A four-state model of the dipole moment μ_z of H₃CS⁻, bounded by hand

H₃CS⁻ has C–S in that order along the threefold axis z, and one H in the yz plane. It has C–H = 1.12 Å, C–S = 1.83 Å and ∠HCS = 114°. Take the Coulomb Hamiltonian Ĥ of 10 electrons (16 more are frozen) in 8 orbitals: 2e⁴ 7a₁² 3e⁴ of Hartree–Fock (RHF) in aug-cc-pVDZ, and the lowest 3 of the 4 virtual combinations closest to the STO-3G space. A is the dipole moment μ_z, Σqz over all charges q, about the centre of nuclear charge (in D).

Keep only the RHF determinant Φ and the normalized parts 2e² → 4e² of ĤΦ, 7a₁ → 8a₁ of AΦ and 7a₁² → 8a₁² of ĤΦ. In that order, rounding defines a finite model. With rows separated by semicolons, the energy above Φ's, in 0.01 Eh, is
H = [0, 19, 0, 11; 19, 168, 0, 0; 0, 0, 64, 3; 11, 0, 3, 111],
and A = −3.422 + 0.1B, with
B = [0, 0, 52, 0; 0, 3, 0, 0; 52, 0, 9, 52; 0, 0, 52, 18].
Enclose ⟨B⟩ in the lowest eigenvector ψ of H, whose eigenvalue is E₀. Bounds are rounded outwards.

The bounds on s² and 2sΔ, and the second proof's energy U, are rounded up before they are used. Widths and the percentage come from the printed numbers.

Without its first row and column, H has Gershgorin discs that start at 168, 64 − 3 = 61 and 111 − 3 = 108. By interlacing, its second eigenvalue is at least β = 61. The discs of B give −95 ≤ B ≤ 113. A trial vector with mean energy U and variance σ² is within an angle of ψ whose sine s obeys s² ≤ σ²/(σ² + (β − U)²). If B has mean b and variance Δ² in it, splitting ψ along and across it gives b − 2sΔ − s²(b + 95) ≤ ⟨B⟩ ≤ b + 2sΔ + s²(113 − b).

Φ itself has U = b = 0, σ² = 19² + 11² = 482 and Δ² = 52² = 2704. So s² ≤ 482/(482 + 61²) ≈ 0.115, 2sΔ ≤ 35.3, and ⟨B⟩ lies in [−47, 49].

First-order perturbation theory gives (1, −19/168, 0/64, −11/111), and 20 times that rounds to v = (20, −2, 0, −2). Then v·v = 408, Hv = (−60, 44, −6, −2) and Bv = (0, −6, 936, −36), so U = −1284/408 ≈ −3.14706, σ² = 5576/408 − U² ≈ 3.7627, b = 84/408 ≈ 0.206 and Δ² = 877428/408 − b² ≈ 2151. So s² ≤ 3.7627/(3.7627 + 64.147²) ≈ 0.000914, 2sΔ ≤ 2.81, and ⟨B⟩ lies in [−2.7, 3.2].

Correcting each entry but the first by its residual over H_ii − U gives (20, −2 − 37.7/171.1, 6/67.1, −2 + 8.3/114.1), and 5 times that rounds to v = (100, −11, 0, −10). Then v·v = 10221, Hv = (−319, 52, −30, −10) and Bv = (0, −33, 4680, −180), so U = −32372/10221 ≈ −3.167205, σ² = 105465/10221 − U² ≈ 0.28728, b = 2163/10221 ≈ 0.212 and Δ² = 21935889/10221 − b² ≈ 2146. So s² ≤ 0.28728/(0.28728 + 64.167²) ≈ 6.98×10⁻⁵, 2sΔ ≤ 0.775, and ⟨B⟩ lies in [−0.6, 1.0].

A second proof needs no gap. If H + λB − L is positive, its mean in ψ gives λ⟨B⟩ ≥ L − E₀ ≥ L − U, with U = −3.1672 from the last v. Each L is just under the lowest eigenvalue of H + λB, found numerically, at the best of 12 round λ of each sign. For λ = 0.01 and L = −3.1674 that matrix is [3.1674, 19, 0.52, 11; 19, 171.1974, 0, 0; 0.52, 0, 67.2574, 3.52; 11, 0, 3.52, 114.3474]. Eliminating from the last row up, exactly but shown rounded, leaves [2.10922, 19, 0.18138; 19, 171.1974, 0; 0.18138, 0, 67.14904], then [2.10873, 19; 19, 171.1974], and finally 2.10873 − 19²/171.1974 ≈ 5×10⁻⁵. All pivots are positive, so ⟨B⟩ ≥ (−3.1674 + 3.1672)/0.01 = −0.02.

For λ = −0.01 and L = −3.1794 that matrix is [3.1794, 19, −0.52, 11; 19, 171.1494, 0, 0; −0.52, 0, 67.0894, 2.48; 11, 0, 2.48, 113.9994]. Eliminating from the last row up, exactly but shown rounded, leaves [2.11799, 19, −0.7593; 19, 171.1494, 0; −0.7593, 0, 67.03545], then [2.10939, 19; 19, 171.1494], and finally 2.10939 − 19²/171.1494 ≈ 0.0001. All pivots are positive, so ⟨B⟩ ≤ (−3.1794 + 3.1672)/(−0.01) = 1.22.

The second proof's interval is 1.3 times narrower than the first proof's best. Together they put ⟨B⟩ in [−0.02, 1], and this model's ⟨A⟩ in [−3.424, −3.322] D. Diagonalization (uncertified) gives E₀ = −3.1701, a second eigenvalue of 63.8 against β = 61, and ⟨B⟩ = 0.597, of whose size the width is 171%. With all ¹A′ states of these orbitals, ⟨A⟩ would be −3.33; the bounds cover neither the truncation nor the rounding.